A sum of squares for the cluster model in a field on a graph of eight sites and 18 bonds

Each site has a spin ½ with Pauli matrices X, Y, Z, and a string is a product of these. Enclose the lowest eigenvalue E₀ of
  H = −3X₁Z₂Z₃Z₄ − 4Z₁X₂Z₅Z₆Z₇ − 4Z₁X₃Z₆Z₇Z₈ − 4Z₁X₄Z₅Z₇Z₈ − 2Z₂Z₄X₅Z₆Z₇Z₈ − 2Z₂Z₃Z₅X₆Z₇Z₈ − 4Z₂Z₃Z₄Z₅Z₆X₇Z₈ − 2Z₃Z₄Z₅Z₆Z₇X₈ − 2X₁ − 3X₂ − 3X₃ − 3X₄ − 2X₅ − 2X₆ − 2X₇ − 2X₈

Bounds are rounded outwards (lower ones down, upper ones up). Unless stated otherwise, percentages come from the rounded numbers as printed.

Giving each term its own lowest eigenvalue, E₀ ≥ −44. The aim is to write the energy as a constant plus squares A†A, whose means cannot be negative. H is unchanged by the site permutations (2 3 4)(5 6 8) and (2 3)(5 8). Average the ground state over the group that these generate, and write ≃ between operators that then have equal means. Then H ≃ −3X₁Z₂Z₃Z₄ − 12Z₁X₂Z₅Z₆Z₇ − 6Z₂Z₃Z₅X₆Z₇Z₈ − 4Z₂Z₃Z₄Z₅Z₆X₇Z₈ − 2X₁ − 9X₂ − 6X₅ − 2X₇. In A†A, two strings with real coefficients leave a cross term only if they commute, and a relative factor i reverses that. Take
  A₁ = 5 − X₁Z₂Z₃Z₄ − 2Z₂Z₄X₅Z₆Z₇Z₈ − Z₂Z₃Z₄Z₅Z₆X₇Z₈ − 3X₄
    A₁² = 40 − 10X₁Z₂Z₃Z₄ − 20Z₂Z₄X₅Z₆Z₇Z₈ − 10Z₂Z₃Z₄Z₅Z₆X₇Z₈ − 30X₄ + 4X₁Z₃X₅Z₆Z₇Z₈ + 2X₁Z₅Z₆X₇Z₈ + 4Z₃Y₅Y₇ ≃ 40 − 10X₁Z₂Z₃Z₄ − 20Z₂Z₃Z₅X₆Z₇Z₈ − 10Z₂Z₃Z₄Z₅Z₆X₇Z₈ − 30X₂ + 4X₁Z₂Z₅Z₆Z₇X₈ + 2X₁Z₅Z₆X₇Z₈ + 4Z₂Y₇Y₈
  A₂ = 9 − 10X₆ − 3iZ₁X₂Z₅Y₆Z₇ − 3iZ₁X₃Y₆Z₇Z₈ − 2X₃X₄Z₅Z₆ − 3X₂X₄Z₆Z₈
    A₂†A₂ = 212 − 180X₆ − 36X₃X₄Z₅Z₆ − 54X₂X₄Z₆Z₈ − 60Z₁X₂Z₅Z₆Z₇ − 60Z₁X₃Z₆Z₇Z₈ + 30X₂X₃Z₅Z₈ + 30Z₁X₂X₃X₄X₆Z₇ + 30Z₁X₄Z₅X₆Z₇Z₈ ≃ 212 − 180X₅ − 60X₂X₃Z₅Z₈ − 120Z₁X₂Z₅Z₆Z₇ + 30Z₁X₂X₃X₄X₅Z₇ + 30Z₁X₂Z₅Z₆Z₇X₈
  A₃ = 4Z₁X₂Z₅Z₆Z₇ − iY₁X₂Z₅Z₆Z₇ − iZ₁X₂Z₅Z₆Y₇ + iZ₁X₄Z₅Z₇Y₈ − 2X₂X₃Z₅Z₈ − 2X₂X₄Z₆Z₈
    A₃†A₃ = 27 − 8X₁ − 8X₇ − 16Z₁X₃Z₆Z₇Z₈ − 16Z₁X₄Z₅Z₇Z₈ + 2X₁X₇ − 4Z₁X₂X₃X₄Z₇X₈ − 4Z₁X₂Z₅Z₆Z₇X₈ + 8X₃X₄Z₅Z₆ ≃ 27 − 8X₁ − 8X₇ − 32Z₁X₂Z₅Z₆Z₇ + 2X₁X₇ − 4Z₁X₂X₃X₄X₅Z₇ − 4Z₁X₂Z₅Z₆Z₇X₈ + 8X₂X₃Z₅Z₈
Let W = 18A₁² + 2A₂†A₂ + 15A₃†A₃, and compare it with the energy term by term:
operator | coefficient in W | in 60H
X₁Z₂Z₃Z₄ | 18·(−10) = −180 | −180
Z₁X₂Z₅Z₆Z₇ | 2·(−120) + 15·(−32) = −720 | −720
Z₂Z₃Z₅X₆Z₇Z₈ | 18·(−20) = −360 | −360
Z₂Z₃Z₄Z₅Z₆X₇Z₈ | 18·(−10) = −180 | −240
X₁ | 15·(−8) = −120 | −120
X₂ | 18·(−30) = −540 | −540
X₅ | 2·(−180) = −360 | −360
X₇ | 15·(−8) = −120 | −120
X₁Z₂Z₅Z₆Z₇X₈ | 18·4 = 72 | 0
X₁Z₅Z₆X₇Z₈ | 18·2 = 36 | 0
Z₂Y₇Y₈ | 18·4 = 72 | 0
X₂X₃Z₅Z₈ | 2·(−60) + 15·8 = 0 | 0
Z₁X₂X₃X₄X₅Z₇ | 2·30 + 15·(−4) = 0 | 0
Z₁X₂Z₅Z₆Z₇X₈ | 2·30 + 15·(−4) = 0 | 0
X₁X₇ | 15·2 = 30 | 0
1 | 18·40 + 2·212 + 15·27 = 1549 | 0
So 60H ≃ W − 1549 − 60Z₂Z₃Z₄Z₅Z₆X₇Z₈ − 72X₁Z₂Z₅Z₆Z₇X₈ − 36X₁Z₅Z₆X₇Z₈ − 72Z₂Y₇Y₈ − 30X₁X₇. As ⟨W⟩ ≥ 0 and no string's mean exceeds 1 in size, E₀ ≥ (−1549 − 60 − 72 − 36 − 72 − 30)/60 = −1819/60 ≥ −30.3167.

For an upper bound, start from the state with X₁Z₂Z₃Z₄ = Z₁X₂Z₅Z₆Z₇ = Z₃Z₄Z₅Z₆Z₇X₈ = Z₂Z₃Z₄Z₅Z₆X₇Z₈ = Z₁X₄Z₅Z₇Z₈ = Z₂Z₃Z₅X₆Z₇Z₈ = Z₁X₃Z₆Z₇Z₈ = Z₂Z₄X₅Z₆Z₇Z₈ = 1. With c = cos θ and s = sin θ, U = exp(iθG/2) has U†PU = cP + i·sPG if P anticommutes with G. Apply U in turn for
  G = X₁Z₂Y₃Z₄, c₁ = 24/25, s₁ = −7/25
  G = Z₂Z₃Y₄Z₅Z₆X₇Z₈, c₂ = 24/25, s₂ = −7/25
  G = Y₂Z₄X₅Z₆Z₇Z₈, c₃ = 24/25, s₃ = −7/25
Only products of the fixed strings have nonzero means in the starting state, so ⟨X₁Z₂Z₃Z₄⟩ = ⟨Z₂Z₃Z₄Z₅Z₆X₇Z₈⟩ = c₁c₂c₃ = 13824/15625, ⟨Z₁X₂Z₅Z₆Z₇⟩ = ⟨Z₁X₃Z₆Z₇Z₈⟩ = ⟨Z₁X₄Z₅Z₇Z₈⟩ = 1, ⟨Z₂Z₄X₅Z₆Z₇Z₈⟩ = c₂c₃ = 576/625, ⟨Z₂Z₃Z₅X₆Z₇Z₈⟩ = c₁c₃ = 576/625, ⟨Z₃Z₄Z₅Z₆Z₇X₈⟩ = c₁c₂ = 576/625, ⟨X₁⟩ = ⟨X₅⟩ = ⟨X₆⟩ = ⟨X₇⟩ = ⟨X₈⟩ = 0, ⟨X₂⟩ = −c₂s₃ = 168/625, ⟨X₃⟩ = −s₁c₂ = 168/625, ⟨X₄⟩ = −c₁s₂c₃ = 4032/15625. This gives ⟨H⟩ = −3·(13824/15625) − 4 − 4 − 4 − 2·(576/625) − 2·(576/625) − 4·(13824/15625) − 2·(576/625) − 3·(168/625) − 3·(168/625) − 3·(4032/15625) ≤ −26.1096.

Hence −30.3167 ≤ E₀ ≤ −26.1096, a gap of 16% of the trial energy's depth below the spectrum's mean (at 0). Numerically (uncertified) E₀ ≈ −27.2145, so the lower bound has 74% of the slack. Of the unrounded lower bound's slack in the ground state, in shares rounded to add up, the squares in turn hold 39%, 21%, 6%, and the leftover terms 34%.